From DQG towards DQG+T1+T2, one inequality at a time: hydrogen sulfide (H₂S) with H1–S–H2 at 135°, (8e, 6o)

The model geometry is C2v, with these bond lengths in Å: each S–H 1.35. Angle: H1–S–H2 92°. From there the angle H1–S–H2 is set to 135°. H is the Coulomb Hamiltonian of 8 electrons in the 6 natural orbitals of a ¹A₁ CASSCF/cc-pVDZ solution, with 5 inner orbitals (3 a₁, 1 b₁, 1 b₂) kept full. This finite model is defined by its integrals in double precision, and its lower bounds say nothing about the continuum.

Orbitals (C2v labels; main atomic weights):
1 (b₁): S 3pπ
2 (a₁): on S; S 3s 80%, S 3p 11%
3 (a₁): σ(S–H); S 3p 67%, H 1s 30%
4 (b₂): σ(S–H); S 3p 52%, H 1s 46%
5 (a₁): σ*(S–H); H 1s 52%, S 3p 21%
6 (b₂): σ*(S–H); H 1s 49%, S 3p 47%

The determinant Φ with occupations |222200⟩ lies at −398.6476 hartree. E is H's lowest singlet eigenvalue, in millihartree (mEh) from there, and −E will be called the correlation energy. Starting from the DQG lower bound, how much does each short violated inequality of type T1 or T2 buy?

Energy bounds are rounded outwards (lower ones down, upper ones up). The gaps and percentages that follow come from the printed numbers.

⟨H⟩ is linear in the one- and two-electron density matrices (the moments), so its minimum under conditions that every state obeys is a lower bound, here certified in interval arithmetic. The minimizing moments are called the optimum. With annihilators a, occupations n = a†a and their total N, ⟨B†B⟩ ≥ 0 for any linear combination B of monomials aa (D), a†a† (Q) or a†a (G). For aaa (T1) or a†aa (T2), the three-electron terms cancel in ⟨B†B + BB†⟩ ≥ 0. The moments are spin-invariant, and obey the sum rules ⟨X(N − 8)⟩ = ⟨XS_z⟩ = 0 for X = 1 or a†a.

Full CI (37 ¹A₁ functions) gives a state Ψ with the leading weights |222200⟩ 0.970, |221111⟩ 0.0099, |220220⟩ 0.0063, |222020⟩ 0.0059, |222002⟩ 0.0028, |220202⟩ 0.0012 and occupations 1.998, 1.996, 1.974, 1.972, 0.039, 0.022. Ψ proves E ≤ −38.5805 and is numerically exact, so a lower bound's gap to that is its own slack. DQG gives E ≥ −40.279, a gap of 4.4% of the correlation energy, and DQG+T1+T2 gives E ≥ −38.5878 (0.019%, in 0.4 s). Each step below finds a few monomials that expose a violation in the last optimum, imposes the condition on all their combinations (a small block of its matrix), and minimizes again. Progress is given as a share of the way from DQG to DQG+T1+T2. Moments are uncertified, and those of the DQG optimum include the occupations 1.997, 1.994, 1.972, 1.972, 0.041, 0.024.

Step 1. The optimum violates T2 on orbitals 3, 4 [σ(S–H)] and 5, 6 [σ*(S–H)]. Take B₁ = a†₅↓a₆↑a₃↑, B₂ = a†₅↓a₅↑a₄↑ and B₃ = a†₅↓a₆↑a₅↑ (braces are anticommutators).
rounded mean of | Ψ | DQG
{B₁†, B₁} = n₃↑(1−n₅↓)n₆↑ + (1−n₃↑)n₅↓(1−n₆↑) = n₅↓ − n₃↑n₅↓ + n₃↑n₆↑ − n₅↓n₆↑ | 0.0109 | 0.0114
{B₂†, B₂} = n₄↑n₅↑(1−n₅↓) + (1−n₄↑)(1−n₅↑)n₅↓ | 0.0036 | 0.0025
{B₃†, B₃} = n₅↑(1−n₅↓)n₆↑ + (1−n₅↑)n₅↓(1−n₆↑) | 0.0007 | 0.0006
{B₁†, B₂} = [(1−n₅↓) + n₅↓]a†₃↑a†₆↑a₅↑a₄↑ = a†₃↑a†₆↑a₅↑a₄↑ | −0.0057 | −0.0056
{B₁†, B₃} = [(1−n₅↓)n₆↑ − n₅↓(1−n₆↑)]a†₃↑a₅↑ = −(n₅↓ − n₆↑)a†₃↑a₅↑ | −0.0001 | 0.0003
{B₂†, B₃} = −[n₅↑(1−n₅↓) − (1−n₅↑)n₅↓]a†₄↑a₆↑ = −(n₅↑ − n₅↓)a†₄↑a₆↑ | 0.0002 | 0.0007
For B = B₁ + 2B₂ − B₃, the last column gives ⟨B†B + BB†⟩ = 0.0114 + 4×0.0025 + 0.0006 − 4×0.0056 − 2×0.0003 − 4×0.0007 = −0.0038, against 0.0026 in Ψ. Then E ≥ −40.239, up by 0.040, and 2.4% of the way.

Step 2. The optimum violates T2 on orbitals 3, 4 [σ(S–H)] and 5, 6 [σ*(S–H)]. Take B₁ = a†₄↓a₆↑a₃↑ and B₂ = a†₄↓a₅↑a₄↑.
rounded mean of | Ψ | after step 1
{B₁†, B₁} = n₃↑(1−n₄↓)n₆↑ + (1−n₃↑)n₄↓(1−n₆↑) = n₄↓ − n₃↑n₄↓ + n₃↑n₆↑ − n₄↓n₆↑ | 0.00950 | 0.01044
{B₂†, B₂} = n₄↑(1−n₄↓)n₅↑ + (1−n₄↑)n₄↓(1−n₅↑) | 0.00367 | 0.00278
{B₁†, B₂} = [(1−n₄↓) + n₄↓]a†₃↑a†₆↑a₅↑a₄↑ = a†₃↑a†₆↑a₅↑a₄↑ | −0.00566 | −0.00571
In the last column the cross term's size exceeds the Cauchy–Schwarz limit √(0.01044×0.00278) = 0.00539. For B = B₁ + 2B₂, ⟨B†B + BB†⟩ = 0.01044 + 4×0.00278 − 4×0.00571 = −0.00128, against 0.00154 in Ψ. Then E ≥ −40.214, up by 0.025, and 3.8% of the way.

Step 3. The optimum violates T2 on orbitals 2 [on S], 3, 4 [σ(S–H)] and 5, 6 [σ*(S–H)]. Take B₁ = a†₅↓a₄↑a₂↑, B₂ = a†₃↓a₅↑a₄↑ and B₃ = a†₄↓a₆↑a₄↑.
rounded mean of | Ψ | after step 2
{B₁†, B₁} = n₂↑n₄↑(1−n₅↓) + (1−n₂↑)(1−n₄↑)n₅↓ = n₅↓ + n₂↑n₄↑ − n₂↑n₅↓ − n₄↑n₅↓ | 0.97305 | 0.97277
{B₂†, B₂} = (1−n₃↓)n₄↑n₅↑ + n₃↓(1−n₄↑)(1−n₅↑) | 0.00948 | 0.00971
{B₃†, B₃} = n₄↑(1−n₄↓)n₆↑ + (1−n₄↑)n₄↓(1−n₆↑) | 0.00619 | 0.00590
{B₁†, B₂} = [n₄↑ + (1−n₄↑)]a†₂↑a†₃↓a₅↓a₅↑ = a†₂↑a†₃↓a₅↓a₅↑ | 0.01776 | 0.02262
{B₁†, B₃} = −[n₄↑ + (1−n₄↑)]a†₂↑a†₄↓a₆↑a₅↓ = −a†₂↑a†₄↓a₆↑a₅↓ | −0.00827 | −0.00893
{B₂†, B₃} = −[n₄↑ + (1−n₄↑)]a†₄↓a†₅↑a₆↑a₃↓ = −a†₄↓a†₅↑a₆↑a₃↓ | 0.00710 | 0.00757
For B = B₁ − 18B₂ + 22B₃, the last column gives ⟨B†B + BB†⟩ = 0.97277 + 324×0.00971 + 484×0.00590 − 36×0.02262 − 44×0.00893 − 792×0.00757 = −0.22827, against 0.41409 in Ψ. Then E ≥ −40.145, up by 0.069, and 7.9% of the way.

Step 4. The optimum violates T2 on orbitals 2 [on S], 3, 4 [σ(S–H)] and 5, 6 [σ*(S–H)]. Take B₁ = a†₂↓a₆↑a₄↑, B₂ = a†₃↓a₆↑a₄↑ and B₃ = a†₆↓a₆↑a₅↑.
rounded mean of | Ψ | after step 3
{B₁†, B₁} = (1−n₂↓)n₄↑n₆↑ + n₂↓(1−n₄↑)(1−n₆↑) = n₂↓ − n₂↓n₄↑ − n₂↓n₆↑ + n₄↑n₆↑ | 0.01024 | 0.00986
{B₂†, B₂} = (1−n₃↓)n₄↑n₆↑ + n₃↓(1−n₄↑)(1−n₆↑) | 0.00746 | 0.00681
{B₃†, B₃} = n₅↑n₆↑(1−n₆↓) + (1−n₅↑)(1−n₆↑)n₆↓ | 0.00077 | 0.00059
{B₁†, B₂} = −[n₄↑n₆↑ − (1−n₄↑)(1−n₆↑)]a†₃↓a₂↓ = (1 − n₄↑ − n₆↑)a†₃↓a₂↓ | 0.00062 | 0.00026
{B₁†, B₃} = [n₆↑ + (1−n₆↑)]a†₄↑a†₆↓a₅↑a₂↓ = a†₄↑a†₆↓a₅↑a₂↓ | −0.00174 | −0.00220
{B₂†, B₃} = [n₆↑ + (1−n₆↑)]a†₄↑a†₆↓a₅↑a₃↓ = a†₄↑a†₆↓a₅↑a₃↓ | −0.00165 | −0.00221
For B = B₁ + B₂ + 3B₃, the last column gives ⟨B†B + BB†⟩ = 0.00986 + 0.00681 + 9×0.00059 + 2×0.00026 − 6×0.00220 − 6×0.00221 = −0.00396, against 0.00553 in Ψ. Then E ≥ −40.111, up by 0.034, and 9.9% of the way.

Step 5. The optimum violates T2 on orbitals 3, 4 [σ(S–H)] and 5, 6 [σ*(S–H)]. Take B₁ = a†₄↓a₆↑a₃↑, B₂ = a†₃↓a₆↑a₄↑ and B₃ = a†₄↓a₅↑a₄↑.
rounded mean of | Ψ | after step 4
{B₁†, B₁} = n₃↑(1−n₄↓)n₆↑ + (1−n₃↑)n₄↓(1−n₆↑) = n₄↓ − n₃↑n₄↓ + n₃↑n₆↑ − n₄↓n₆↑ | 0.00950 | 0.01009
{B₂†, B₂} = (1−n₃↓)n₄↑n₆↑ + n₃↓(1−n₄↑)(1−n₆↑) | 0.00746 | 0.00710
{B₃†, B₃} = n₄↑(1−n₄↓)n₅↑ + (1−n₄↑)n₄↓(1−n₅↑) | 0.00367 | 0.00328
{B₁†, B₂} = −[n₆↑ + (1−n₆↑)]a†₃↑a†₃↓a₄↓a₄↑ = −a†₃↑a†₃↓a₄↓a₄↑ | −0.00793 | −0.00835
{B₁†, B₃} = [(1−n₄↓) + n₄↓]a†₃↑a†₆↑a₅↑a₄↑ = a†₃↑a†₆↑a₅↑a₄↑ | −0.00566 | −0.00575
{B₂†, B₃} = −[n₄↑ + (1−n₄↑)]a†₄↓a†₆↑a₅↑a₃↓ = −a†₄↓a†₆↑a₅↑a₃↓ | 0.00460 | 0.00393
For B = 2B₁ + B₂ + 2B₃, the last column gives ⟨B†B + BB†⟩ = 4×0.01009 + 0.00710 + 4×0.00328 − 4×0.00835 − 8×0.00575 + 4×0.00393 = −0.00310, against 0.00154 in Ψ. Then E ≥ −40.080, up by 0.031, and 12% of the way.

Step 6. The optimum violates T2 on orbitals 2 [on S] and 3, 4 [σ(S–H)]. Take B₁ = a†₄↓a₃↑a₂↑, B₂ = a†₂↓a₄↑a₃↑ and B₃ = a†₃↓a₄↑a₃↑.
rounded mean of | Ψ | after step 5
{B₁†, B₁} = n₂↑n₃↑(1−n₄↓) + (1−n₂↑)(1−n₃↑)n₄↓ = n₄↓ + n₂↑n₃↑ − n₂↑n₄↓ − n₃↑n₄↓ | 0.00913 | 0.00909
{B₂†, B₂} = (1−n₂↓)n₃↑n₄↑ + n₂↓(1−n₃↑)(1−n₄↑) | 0.00156 | 0.00151
{B₃†, B₃} = n₃↑(1−n₃↓)n₄↑ + (1−n₃↑)n₃↓(1−n₄↑) | 0.00095 | 0.00112
{B₁†, B₂} = [n₃↑ + (1−n₃↑)]a†₂↑a†₂↓a₄↓a₄↑ = a†₂↑a†₂↓a₄↓a₄↑ | 0.00194 | 0.00224
{B₁†, B₃} = [n₃↑ + (1−n₃↑)]a†₂↑a†₃↓a₄↓a₄↑ = a†₂↑a†₃↓a₄↓a₄↑ | −0.00052 | −0.00095
{B₂†, B₃} = −[n₃↑n₄↑ − (1−n₃↑)(1−n₄↑)]a†₃↓a₂↓ = (1 − n₃↑ − n₄↑)a†₃↓a₂↓ | 0.00066 | 0.00122
For B = B₁ − 2B₂ + 2B₃, the last column gives ⟨B†B + BB†⟩ = 0.00909 + 4×0.00151 + 4×0.00112 − 4×0.00224 − 4×0.00095 − 8×0.00122 = −0.00291, against 0.00405 in Ψ. Then E ≥ −40.053, up by 0.027, and 13% of the way.

Step 7. The optimum violates T2 on orbitals 1 [S 3pπ] and 5 [σ*(S–H)]. For B = a†₁↓a₅↑a₁↑, {B†, B} = n₁↑(1−n₁↓)n₅↑ + (1−n₁↑)n₁↓(1−n₅↑) = n₁↓ − n₁↑n₁↓ + n₁↑n₅↑ − n₁↓n₅↑ has the rounded mean 0.00000 in Ψ, but −0.00012 in that optimum. Then E ≥ −40.047, up by 0.006, and 14% of the way.

Step 8. The optimum violates T2 on orbitals 2 [on S], 3, 4 [σ(S–H)] and 5, 6 [σ*(S–H)]. Take B₁ = a†₅↓a₃↑a₂↑, B₂ = a†₂↓a₆↑a₄↑ and B₃ = a†₂↓a₅↑a₂↑, with {B₁†, B₂} = 0.
rounded mean of | Ψ | after step 7
{B₁†, B₁} = n₂↑n₃↑(1−n₅↓) + (1−n₂↑)(1−n₃↑)n₅↓ = n₅↓ + n₂↑n₃↑ − n₂↑n₅↓ − n₃↑n₅↓ | 0.97572 | 0.97517
{B₂†, B₂} = (1−n₂↓)n₄↑n₆↑ + n₂↓(1−n₄↑)(1−n₆↑) | 0.01024 | 0.01003
{B₃†, B₃} = n₂↑(1−n₂↓)n₅↑ + (1−n₂↑)n₂↓(1−n₅↑) | 0.00075 | 0.00070
{B₁†, B₃} = [n₂↑ + (1−n₂↑)]a†₂↓a†₃↑a₅↓a₅↑ = a†₂↓a†₃↑a₅↓a₅↑ | −0.01776 | −0.02228
{B₂†, B₃} = [(1−n₂↓) + n₂↓]a†₄↑a†₆↑a₅↑a₂↑ = a†₄↑a†₆↑a₅↑a₂↑ | −0.00180 | −0.00200
For B = B₁ + 6B₂ + 32B₃, the last column gives ⟨B†B + BB†⟩ = 0.97517 + 36×0.01003 + 1024×0.00070 − 64×0.02228 − 384×0.00200 = −0.14087, against 0.28452 in Ψ. Then E ≥ −40.031, up by 0.016, and 15% of the way.

Some later steps, taken in the same way:
step | type | the block's lowest eigenvalue | E ≥ | of the way | gap over −E
10 | T2 | −0.000073 | −39.971 | 18% | 3.6%
15 | T2 | −0.00022 | −39.766 | 30% | 3.1%
20 | T2 | −0.00011 | −39.750 | 31% | 3.0%
30 | T2 | −0.000009 | −39.716 | 33% | 2.9%
31 | T2 | −0.000004 | −39.716 | 33% | 2.9%

At step 10, withdrawing the block of step 1, 2, 3, 4, 5, 6, 7 or 8 would cost 0.073, under 0.001, 0.099, 0.001, 0.051, 0.009, 0.001 or 0.017 mEh. After step 31 the search finds nothing more to add. After step 31, the whole matrices still have an eigenvalue of −0.00080 in T1 and −0.0014 in T2.